Counting the vibrational levels of ²H–¹³²Xe

Let ρ = r/(3.8 Å) > 0 be the scaled separation in ²H–¹³²Xe, and u = 1/ρ. Without rotation, in cm⁻¹,

H = −B d²/dρ² + V, B = 0.5884, V = −67.7u⁶ − 99.6u⁸ + 120u¹⁰.

B belongs to the reduced mass 1.984 daltons. V was fitted to counterpoise-corrected CCSD(T) energies in a diffuse triple-zeta basis from 3.3 to 8.6 Å (rms error 4% of the depth), so its coefficients are not the true long-range constants. The rounded numbers define H, whose continuum starts at 0.

Bound the number N of negative eigenvalues, and the scattering length of this model. All claims are about this model, not about experiment.

Bounds on the scattering length, and figures marked "at least" or "at most", are rounded outwards (lower ones down, upper ones up).

The substitution ψ(ρ) = ρφ(u) turns ⟨H⟩/B into ∫(φ′² + qφ²)du, where bound states have φ(0) = 0, and

q = V/(Bu⁴) ≈ −115.1u² − 169.3u⁴ + 203.9u⁶.

The long tail is now a finite well, since q ≥ 0 beyond u ≈ 1.12833. Bargmann's bound is the integral of u|q| over that well, about 46.62 + 58.22 − 66.98 = 37.86, so N ≤ 37.

The curve Au¹⁰ − Cu⁶ is solvable at zero energy, by u·exp(−√(A/B)u⁴/4) times Laguerre polynomials, and gains a level each time C/√(AB) passes 5, 13, 21, …. It lies under V for A = 66 and C = 113.7, as 46 − 99.6u² + 54u⁴ ≥ 0. Then C/√(AB) = 18.25, so N ≤ 2.

By Sturm's oscillation theorem, N is the number of nodes of the solution of φ″ = qφ that decays into the repulsive wall; it need not vanish at u = 0. Enclose q between staircases and integrate from a point beyond which q ≥ 0. The higher staircase, started with φ = 0, raises H and can only lose nodes. The lower one, started with φ′ = 0, can only gain them. On 5 steps of 0.23, with the phase 0.23√(−q) of each step in units of π:

u | q at most | phase | nodes so far | q at least | phase | nodes so far
1.15 to 0.92 | 23.6 | – | 0 | −95 | 0.71 | 1
0.92 to 0.69 | −71.1 | 0.62 | 0 | −96 | 0.72 | 1
0.69 to 0.46 | −29.9 | 0.40 | 1 | −71.2 | 0.62 | 2
0.46 to 0.23 | −6.5 | 0.19 | 1 | −30 | 0.40 | 2
0.23 to 0 | 0 | – | 1 | −6.6 | 0.19 | 3

These staircases give 1 ≤ N ≤ 3. Once the two counts agree, no level crosses zero between the staircases, and the scattering length −3.8φ′(0)/φ(0) Å lies between theirs. Starting from u = 1.5:

steps | N | scattering length (Å) | time
16 | 2 | [0, 14] | 20 ms
64 | 2 | [5.5, 8.1] | 70 ms
256 | 2 | [6.52, 7.16] | 10 ms
1024 | 2 | [6.76, 6.92] | 50 ms

So ²H–¹³²Xe has exactly 2 vibrational levels in this model. Bargmann's integral is 18.9 times that, and the solvable curve is sharp. The semiclassical count, the integer part of ∫√(−q)du/π + 3/8 = 2.466, is right. Gribakin and Flambaum's estimate of the length is 5.94882(1 − tan 1.9662012π) = 6.583 Å, which is too low by at least 0.17 Å. Some other isotopes, with 1024 steps:

pair | B | semiclassical | N | scattering length (Å)
¹H–¹²⁹Xe | 1.167 | 1.86 | 1 | [−5.54, −4.98]
¹H–¹³²Xe | 1.167 | 1.86 | 1 | [−5.54, −4.98]
¹H–¹³¹Xe | 1.167 | 1.86 | 1 | [−5.54, −4.98]
²H–¹²⁹Xe | 0.5887 | 2.47 | 2 | [6.77, 6.93]
³H–¹³¹Xe | 0.396 | 2.92 | 2 | [−21.9, −17.8]

Gaps and ratios use the printed bounds unless stated. Intermediate decimals and uncertified values are each rounded from full precision.